Bottom of the lowest band, from local energies, in a face-centred cubic lattice with space group Fd3̄m

A particle in the infinite continuum has H = −∇² + V, where

V = −1.5 C₁ + 2.5 C₂
C₁ = sin(x + y) sin z + cos(x − y) cos z
C₂ = cos 2x cos 2y cos 2z

Lengths are in units of a/2π and energies of (2πħ/a)²/2m, for a cube of side a. Reciprocal vectors G = (h, j, l) have integer entries that are all even or all odd, and |G|² = h² + j² + l². Bound the least energy E₀, which is measured from V's mean. “+ cyclic” adds the two images, under x → y → z → x, of all the terms before it in its sum.

Bounds are rounded outwards (lower ones down, upper ones up). Percentages come from the printed numbers.

Term by term V ≥ −(1.5×2 + 2.5×1) = −5.5, and subdividing the cell proves V ≥ v = −2.85. To improve on E₀ ≥ −2.85, write H = (∇ + ∇S)†·(∇ + ∇S) + ε, with S real and periodic. Here ε = V + ∇²S − |∇S|² is the local energy of exp(−S). The first term is nonnegative and annihilates exp(−S), so min ε ≤ E₀ ≤ max ε (Barta).

Build S from C₁ and C₂. Each symmetrized wave C below has −∇²C = tC, so its coefficient in ∇Cᵢ·∇Cⱼ is that in CᵢCⱼ times (tᵢ + tⱼ − t)/2.

wave | t | size at most
C₁ | 3 | 2
C₂ | 12 | 1
C₃ = cos(2x + 2y) − cos(2x − 2y) + cyclic | 8 | 6
C₄ = cos(3x + y + z) + cos(3x + y − z) + cos(3x − y + z) − cos(3x − y − z) + cyclic | 11 | 12
C₅ = cos 4x + cos 4y + cos 4z | 16 | 3
C₆ = cos(3x + 3y + z) − cos(3x + 3y − z) + cos(3x − 3y + z) + cos(3x − 3y − z) + cyclic | 19 | 12
C₇ = sin(3x + 3y) sin 3z + cos(3x − 3y) cos 3z | 27 | 2
C₈ = cos(4x + 4y) + cos(4x − 4y) + cyclic | 32 | 6
C₉ = cos 4x cos 4y cos 4z | 48 | 1

C₁² = 1/2 − (1/4) C₃ + (1/2) C₂, so |∇C₁|² = 3/2 + (1/4) C₃ − (3/2) C₂
C₁C₂ = (1/8) C₁ + (1/16) C₄ + (1/16) C₆ + (1/8) C₇, so ∇C₁·∇C₂ = (3/4) C₁ + (1/8) C₄ − (1/8) C₆ − (3/4) C₇
C₂² = 1/8 + (1/8) C₅ + (1/16) C₈ + (1/8) C₉, so |∇C₂|² = 3/2 + (1/2) C₅ − (1/4) C₈ − (3/2) C₉

For S = s₁C₁ + s₂C₂, ε has mean −1.5 s₁² − 1.5 s₂², and its terms include C₁ times −1.5 − 3 s₁ − 1.5 s₁s₂ and C₂ times 2.5 − 12 s₂ + 1.5 s₁².

The coefficients −0.5 and 5/24 would make ∇²S cancel V. Tuned for a term-by-term estimate, S = −0.44 C₁ + 0.23 C₂ gives
ε = −0.36975 − 0.0282 C₁ + 0.0304 C₂ − 0.0484 C₃ + 0.0253 C₄ − 0.02645 C₅ − 0.0253 C₆ − 0.1518 C₇ + 0.013225 C₈ + 0.07935 C₉.
The waves add up to at most 1.5261 in size, so E₀ ≥ −1.896.

Tuned for the true minimum, S = −0.38 C₁ + 0.2 C₂ gives
ε = −0.2766 − 0.246 C₁ + 0.3166 C₂ − 0.0361 C₃ + 0.019 C₄ − 0.02 C₅ − 0.019 C₆ − 0.114 C₇ + 0.01 C₈ + 0.06 C₉.
Subdivision proves −0.590 ≤ ε ≤ 0.51 everywhere.

Since min ε is concave in S, it can be maximized numerically, and then proved by subdivision. The listed waves join S in order of their terms' sizes in the last ε above. The shortfall is measured from the upper end of −0.36952 ≤ E₀ ≤ −0.36951, which Ritz's method and a Schur complement give in 795 fully symmetric functions (the ground state is positive, so it has that symmetry).

waves in S | rounded coefficients of C₁, C₂ | E₀ ≥ | relative shortfall | time
C₁ and C₂ | −0.38, 0.20 | −0.583 | 58% | 1.1 s
+ C₄, C₆ | −0.39, 0.21 | −0.543 | 47% | 0.5 s
+ C₃, C₅, C₇ | −0.42, 0.22 | −0.454 | 23% | 0.7 s
+ C₈, C₉ | −0.43, 0.23 | −0.387 | 4.7% | 0.7 s
+ 9 more from the previous row's ε | −0.44, 0.23 | −0.3748 | 1.4% | 1.1 s

Add one wave to C₁ and C₂ and optimize again, for six of the seven others. C₃ with a rounded coefficient of 0.0039 gives E₀ ≥ −0.567 (removing 7.5% of the shortfall), C₅ with −0.0019 gives −0.570 (6.1%), C₆ with −0.00078 gives −0.549 (16%) and C₇ with −0.0028 gives −0.522 (29%). C₄ and C₈ each remove little or nothing.

Second-order perturbation theory gives −1.5²×(1/2)/3 − 2.5²×(1/8)/12 ≈ −0.4401, which is provably too low, by about 19% of |E₀|.